²²F in the d5/2–s1/2–d3/2 shell model with a surface delta force, spin 0

²²F is modelled as one proton and five neutrons outside an inert ¹⁶O core, in the finite basis of the orbits 0d5/2, 1s1/2 and 0d3/2 at ε = 0, 0.9 and 5.1 MeV. They interact only through the surface delta force −4πA δ(Ω₁₂), with all radial integrals set to 1 and A = 0.8 MeV for pairs of isospin 0 and 0.7 MeV for isospin 1. Bound E, the lowest of the 68 levels with spin I = 0.

Bounds are rounded outwards (lower ones down, upper ones up). Gaps come from the printed numbers, and each set of other percentages is rounded to sum to 100%, counting any unlisted rest.

Diagonal elements of the interaction V, in MeV:
d5/2–d5/2, J = 0…5: −2.10, −1.30, −0.48, −0.73, −0.20, −1.14
d5/2–s1/2, J = 2, 3: −0.64, −1.60 (T = 0) and −0.84, 0 (T = 1)
d5/2–d3/2, J = 1…4: −2.88, −1.14, −0.59, −1.14 (T = 0) and 0, −0.24, 0, −0.80 (T = 1)
s1/2–s1/2, J = 0, 1: −0.70, −0.80
s1/2–d3/2, J = 1, 2: −1.60, −0.96 (T = 0) and 0, −0.56 (T = 1)
d3/2–d3/2, J = 0…3: −1.40, −0.96, −0.28, −0.96
Between J = 0 pairs in d5/2, s1/2, d3/2, V ≈ [−2.10, −1.21, −1.71; −1.21, −0.70, −0.99; −1.71, −0.99, −1.40].

Average over all determinants of protons (d5/2)¹, neutrons (d5/2)⁵. Pair counts times means of the unrounded V, isospin 0 then 1, are (35/12)·(−1.02857) + (145/12)·(−0.42000) for d5/2–d5/2. With Σε = 0, this centroid, taken without regard to spin, is −8.07.

H is the sum over 15 pairs of V + (ε₁ + ε₂)/5, whose lowest eigenvalues, with their (J, T), are at least −4.123 (1, 0), −3.634 (0, 1), −2.507 (3, 0) and −1.924 (2, 0). So E ≥ 15·(−4.123) ≥ −61.85. By Yang's bound one pair state holds at most 6·20/(2·24) = 5/2 pairs, so filling the multiplets gives E ≥ (15/2)·(−4.123) + (15/2)·(−3.634) ≥ −58.18.

Minimizing ⟨H⟩ over two-body density matrices that obey necessary conditions gives a lower bound. Coupled to good angular momentum, the matrix has 63 entries, with ⟨I²⟩ = 0 and ⟨T²⟩ ≥ 6. D, Q and G require ⟨O†O⟩ ≥ 0 for O = aa, a†a† and a†a, and T1 and T2 require ⟨O†O + OO†⟩ ≥ 0 for a†a†a† and a†a†a, in blocks labelled by the rank and isospin of O. Where a row's optimum clearly violates a block not yet imposed, one is named. The last row gives up isospin averaging, to fix exactly Z = 1 valence proton.
conditions | blocks, largest size | E ≥ | gap | violated eigenvalue | time
D | 10, 5 | −36.10 | 1008% | G(1, 0): −1.6 | 30 ms
DQ | 20, 5 | −36.10 | 1008% | G(1, 0): −1.6 | 50 ms
DG | 22, 8 | −18.62 | 317% | T2(5/2, 1/2): −0.10 | 0.1 s
DQG | 32, 8 | −18.62 | 317% | T2(5/2, 1/2): −0.10 | 0.1 s
+T1 | 45, 22 | −18.62 | 317% | T2(5/2, 1/2): −0.10 | 0.2 s
+T2 | 60, 66 | −16.14 | 219% | – | 1 s
+sharp Z | 64, 130 | −12.47 | 74% | – | 20 s
From above, diagonalization (1,290 states, 0.3 s) gives −10.60. So −12.47 ≤ E ≤ −10.60 MeV, with the lower bound from the +sharp Z row, whose own certificate isn't printed. Gaps to that upper bound are shares of 2.53 MeV, the trial state's gain below the centroid.

In the trial state, the DQG certificate's squares make up its gap of 8.02 MeV (G 60%, D 40%). Of its 12 G blocks, these matter most. Listed, from unrounded values, are the lowest eigenvalue at the DQ optimum, the MeV lost if the block is dropped, its squares' value in the trial state, and the main transitions in its leading square (where that is well determined).
block | eigenvalue | loss | value | transitions
(3, 0) | −0.78 | 3.2 | 2.54 | 38% d3/2→d5/2, 20% d5/2→s1/2, 20% s1/2→d5/2
(1, 0) | −1.62 | 2.2 | 0.33 | –
(2, 0) | −0.78 | 0.48 | 1.07 | 43% d3/2→d5/2, 40% d3/2→s1/2, 10% s1/2→d3/2
(2, 1) | −0.09 | 0.16 | 0.84 | 46% d3/2→s1/2, 28% d3/2→d5/2, 15% s1/2→d5/2

The orbits' occupations (uncertified), and the number of pairs in the fullest J = 0 isotriplet:
optimum | d5/2 | s1/2 | d3/2 | pairs
DQ | 3.26 | 1.62 | 1.11 | 9.71
DQG | 4.24 | 1.13 | 0.63 | 1.19
+T1 | 4.24 | 1.13 | 0.63 | 1.19
+T2 | 4.31 | 1.29 | 0.40 | 1.45
diagonalization | 4.12 | 1.67 | 0.21 | 1.04

The lowest level of each of these spins, with the same H, has these two lower bounds and upper bound:
I | DQG | +T2, proton number fixed exactly | E ≤
0 | −18.62 | −12.47 | −10.60
1 | −18.53 | −12.82 | −10.98
2 | −18.21 | −12.80 | −11.06
3 | −17.66 | −12.46 | −11.08
4 | −16.78 | −11.81 | −10.93
5 | −15.57 | −10.84 | −9.96
6 | −14.09 | −9.44 | −8.17
These figures can't order I = 0, 1, 2 or 4 against I = 3. Above the I = 3 level, I = 5 lies at 0.24 to 2.50 and I = 6 lies at 1.64 to 4.29 MeV.